Sharing the kinetic energy among the terms of the potential 0.5 ln r + 10r^(3/2) + r³

In the continuum in three dimensions, H = −∇² + V(r) (ħ = 1, mass ½), with V(r) = 0.5 ln r + 10r^(3/2) + r³. Bound the lowest level E for ℓ = 0, ℓ = 4 and ℓ = 6 by splitting H into three one-term problems. Errors, in brackets, are relative to the kinetic energy.

Bounds are rounded outwards (lower ones down, upper ones up), and the scaled levels ε are rounded down. Errors come from the printed numbers.

Give each term a share x of T = −∇². The lowest level of a sum is at least the sum of the lowest levels, which by scaling are 0.5[ε − ½ ln(0.5/x)] for 0.5 ln r, 10^(4/7) x^(3/7) ε for 10r^(3/2) and x^(3/5) ε for r³. Each ε is the level for coefficients of unit size. It depends on λ, where the centrifugal term is (λ² − ¼)/r². Validated node counts bound ε from below. The best shares make ⟨T⟩ equal in the pieces' own ground states. Next, λ²/r² can have its own shares y, so that a piece's kinetic part is proportional to x(−d²/dr² − 1/(4r²)) + yλ²/r², and its own λ is λ√(y/x). The best y make the pieces agree on ⟨1/r²⟩ too. Moments are uncertified, as is a piece's slack, which is its energy in the true state minus its lowest level. Errors are measured from the middle of the true level's interval.

For ℓ = 0, λ = 0.5, and the true level has 10.2497197 < E < 10.2497198, ⟨T⟩ ≈ 4.83 and ⟨1/r²⟩ ≈ 6.65. With ε = 1.04433, 2.70809 and 3.45056, equal shares give 0.4208 + 6.3039 + 1.7849, or E ≥ 8.50 (36%), and ⟨T⟩ ≈ 0.750, 8.11 and 3.21. Shares 0.0519, 0.8271 and 0.121 give −0.0442 + 9.3059 + 0.9718, or E ≥ 10.233 (0.35%), with ⟨T⟩ ≈ 4.82, 4.82 and 4.82, and ⟨1/r²⟩ ≈ 7.83, 6.67 and 6.07. With both kinds of share:
term | x | y | own λ | ε | level | ⟨1/r²⟩ | share of slack
0.5 ln r | 0.042 | 0.0708 | 0.64918 | 1.1589 | −0.039785 | 6.66 | 43%
10r^(3/2) | 0.828 | 0.8282 | 0.50006 | 2.70818 | 9.310569 | 6.66 | 4%
r³ | 0.13 | 0.101 | 0.44072 | 3.29648 | 0.969207 | 6.65 | 53%
This sums to E ≥ 10.2399 (0.20%), so y removes 41% of the error. The radial function exp(−½(r/b)²) has ⟨H⟩ ≈ 1.5/b² + 0.00912249 + 0.5 ln b + 12.78457b^(3/2) + 2.25676b³. At b = 0.557 that is 4.83483 − 0.28347 + 5.31458 + 0.38999, so E ≤ 10.2560 (0.13%). The radial function exp(−½(r/b)^1.9) has ⟨H⟩ ≈ 1.37138824/b² + 0.028373 + 0.5 ln b + 13.655451b^(3/2) + 2.608379b³. At b = 0.533 that is 4.8273190 − 0.2862439 + 5.3136979 + 0.3949593, so E ≤ 10.249733 (0.00027%).

For ℓ = 4, λ = 4.5, and the true level has 34.76080 < E < 34.76081, ⟨T⟩ ≈ 16.2 and ⟨1/r²⟩ ≈ 0.655. With ε = 2.49711, 8.45069 and 15.5358, equal shares give 1.15 + 19.67 + 8.04, or E ≥ 28.8 (37%), and ⟨T⟩ ≈ 0.750, 25.3 and 14.5. Shares 0.0155, 0.7315 and 0.253 give 0.3801 + 27.5503 + 6.8109, or E ≥ 34.741 (0.12%), with ⟨T⟩ ≈ 16.1, 16.1 and 16.2, and ⟨1/r²⟩ ≈ 0.688, 0.660 and 0.640. With both kinds of share:
term | x | y | own λ | ε | level | ⟨1/r²⟩
0.5 ln r | 0.0089 | 0.0169 | 6.2010 | 2.77956 | 0.38264 | 0.655
10r^(3/2) | 0.6811 | 0.7411 | 4.6940 | 8.70845 | 27.53521 | 0.655
r³ | 0.31 | 0.242 | 3.9759 | 13.8103 | 6.83943 | 0.655
This sums to E ≥ 34.7572 (0.022%), so y removes 82% of the error. The radial function r⁴ exp(−½(r/b)²) has ⟨H⟩ ≈ 5.5/b² + 0.402773 + 0.5 ln b + 35.31738b^(3/2) + 13.75548b³. At b = 0.583 that is 16.18175 + 0.13299 + 15.72140 + 2.72572, so E ≤ 34.7619 (0.0068%).

For ℓ = 6, λ = 6.5, and the true level has 46.476342 < E < 46.476343, ⟨T⟩ ≈ 21.8 and ⟨1/r²⟩ ≈ 0.448. With ε = 2.82191, 11.0528 and 22.4001, equal shares give 1.31 + 25.73 + 11.59, or E ≥ 38.6 (36%), and ⟨T⟩ ≈ 0.750, 33.1 and 20.9. Shares 0.0115, 0.6905 and 0.298 give 0.4679 + 35.1537 + 10.8338, or E ≥ 46.455 (0.098%), with ⟨T⟩ ≈ 21.7, 21.8 and 21.8, and ⟨1/r²⟩ ≈ 0.464, 0.451 and 0.441. With both kinds of share:
term | x | y | own λ | ε | level | ⟨1/r²⟩
0.5 ln r | 0.0063 | 0.0122 | 9.0453 | 3.12423 | 0.46860 | 0.450
10r^(3/2) | 0.6337 | 0.6998 | 6.8306 | 11.4726 | 35.17090 | 0.448
r³ | 0.36 | 0.288 | 5.8138 | 19.9987 | 10.83386 | 0.449
This sums to E ≥ 46.4733 (0.014%), so y removes 86% of the error. The radial function r⁶ exp(−½(r/b)²) has ⟨H⟩ ≈ 7.5/b² + 0.4866894 + 0.5 ln b + 44.764158b^(3/2) + 21.547045b³. At b = 0.586 that is 21.840674 + 0.219472 + 20.080607 + 4.335913, so E ≤ 46.47667 (0.0015%).